8 particles with the Gaussian core exp(−2r²) in a periodic 3D cell

8 identical classical particles lie in a periodic cell of volume 8, which is a right prism over a 60° rhombus, with c/a = √(8/3). They and their images interact by v(r) = exp(−2r²). Enclose e₀, the least value of the energy per particle e.

Bounds, including those on the frustration, are rounded outwards (lower ones down, upper ones up). Gaps come from the printed bounds.

The edges are 1.782, 1.782, 2.91, and the wave exp(2πik·x) with indices (n₁ n₂ n₃) has k² = q/76.195, where q = 32n₁² + 32n₂² + 9n₃² − 32n₁n₂. Take Ewald's split v = s + w with w = v and s = 0, as this Gaussian is wide, and let a hat denote the Fourier transform. Then e = b + ½ Σ s(r) + ½ Σ m ŵ(k). The first sum is over a particle's partners and images, averaged over particles, and the second over k ≠ 0, with m = |Σ exp(2πik·x)|²/64. The constant is b = [ŵ(0) − w(0)]/2 = 0.48435. Both sums are nonnegative, so e₀ ≥ 0.4843.

A Bravais lattice fits if its reciprocal basis has integer indices with determinant ±8. The best found are:
basis | q | first three r (partners) | ½ Σ m ŵ | e, at most
(1 0 2) (1 −1 −1) (2 1 −1) | 68, 105, 105 | 1.037 (4), 1.06 (2), 1.157 (2) | 0.0351 | 0.5195
(1 0 2) (1 0 −2) (0 2 0) | 68, 68, 128 | 0.891 (2), 1.15 (8), 1.455 (2) | 0.0506 | 0.5350
(1 0 2) (1 0 −2) (1 2 −1) | 68, 68, 105 | 0.891 (2), 1.084 (4), 1.253 (4) | 0.0516 | 0.5360
(1 0 2) (1 0 −2) (1 2 0) | 68, 68, 96 | 0.891 (2), 1.06 (4), 1.385 (8) | 0.0529 | 0.5373
None of 304 numerical descents beats the first.

Following Delsarte and Yudin, move a function g(x) = Σ g_k cos(2πk·x)/8 from the first sum to the second. Both stay nonnegative if g lies below s summed over images and g_k ≥ −ŵ(k), and the bound rises by [g₀ − g(0)]/2. Linear programs find g, and Taylor bounds on boxes prove the inequality. Gaps are relative to the 0.0352 between b and the upper bound. Unused waves have g_k = 0, so their ½ Σ m ŵ is dropped, which is listed for the best trial on the same scale. The relaxed (dual) optimum can give an unused wave an impossible m ≤ −0.002, and the first with k² < 5.5 is named.
q up to | waves | lower bound | gap | dropped | violated | seconds
9 | 2 | no gain | – | 100% | – | 0.03
41 | 22 | no gain | – | 100% | m(2 1 2) = −0.0060 | 0.04
81 | 36 | 0.4987 | 59% | 31% | m(2 2 0) = −0.067 | 0.1
177 | 134 | 0.5147 | 14% | under 0.1% | m(3 2 0) = −0.022 | 0.2
272 | 244 | 0.5150 | 13% | under 0.1% | m(3 3 3) = −0.11 | 0.3
369 | 372 | 0.5150 | 13% | under 0.1% | – | 0.3
So 0.5150 ≤ e₀ ≤ 0.5195.

Some waves of the best certificate, with m averaged over those related by symmetry (uncertified; 0 means zero within the solvers' tolerance):
indices | number | q | k | ŵ | ŵ + g_k | m, relaxed | m, trial
(0 0 1) | 2 | 9 | 0.344 | 1.10 | 0.935 | 0 | 0
(1 1 0) | 6 | 32 | 0.648 | 0.248 | 0.168 | 0 | 0
(0 0 2) | 2 | 36 | 0.687 | 0.191 | 0.119 | 0 | 0
(1 1 1) | 12 | 41 | 0.734 | 0.138 | 0.0783 | 0 | 0
(1 1 2) | 12 | 68 | 0.945 | 0.0241 | 0 | 0.11 | 0.17
(0 0 3) | 2 | 81 | 1.031 | 0.0104 | 0 | 0.099 | 0
(2 1 0) | 6 | 96 | 1.122 | 0.00393 | 0 | 0.63 | 0.33
(2 1 1) | 12 | 105 | 1.174 | 0.00219 | 0 | 0.24 | 0.33
(1 1 3) | 12 | 113 | 1.218 | 0.00131 | 0 | 0.39 | 0.33
(2 2 0) | 6 | 128 | 1.296 | 0.000494 | 0.00066 | 0 | 0
(2 1 2) | 12 | 132 | 1.316 | 0.000381 | 0.00029 | 0 | 0
(3 2 1) | 24 | 233 | 1.749 | 5.50×10⁻⁷ | 0.00029 | 0 | 0.17
Over all waves, and from unrounded values, the trial's ½ Σ (ŵ + g_k) m is 13% of the gap, with 13% from (3 2 1), and its pairs' s − g is the rest.

The infinite bcc crystal has e = 0.50793. This cell provably frustrates it, by between 0.0070 and 0.012 per particle.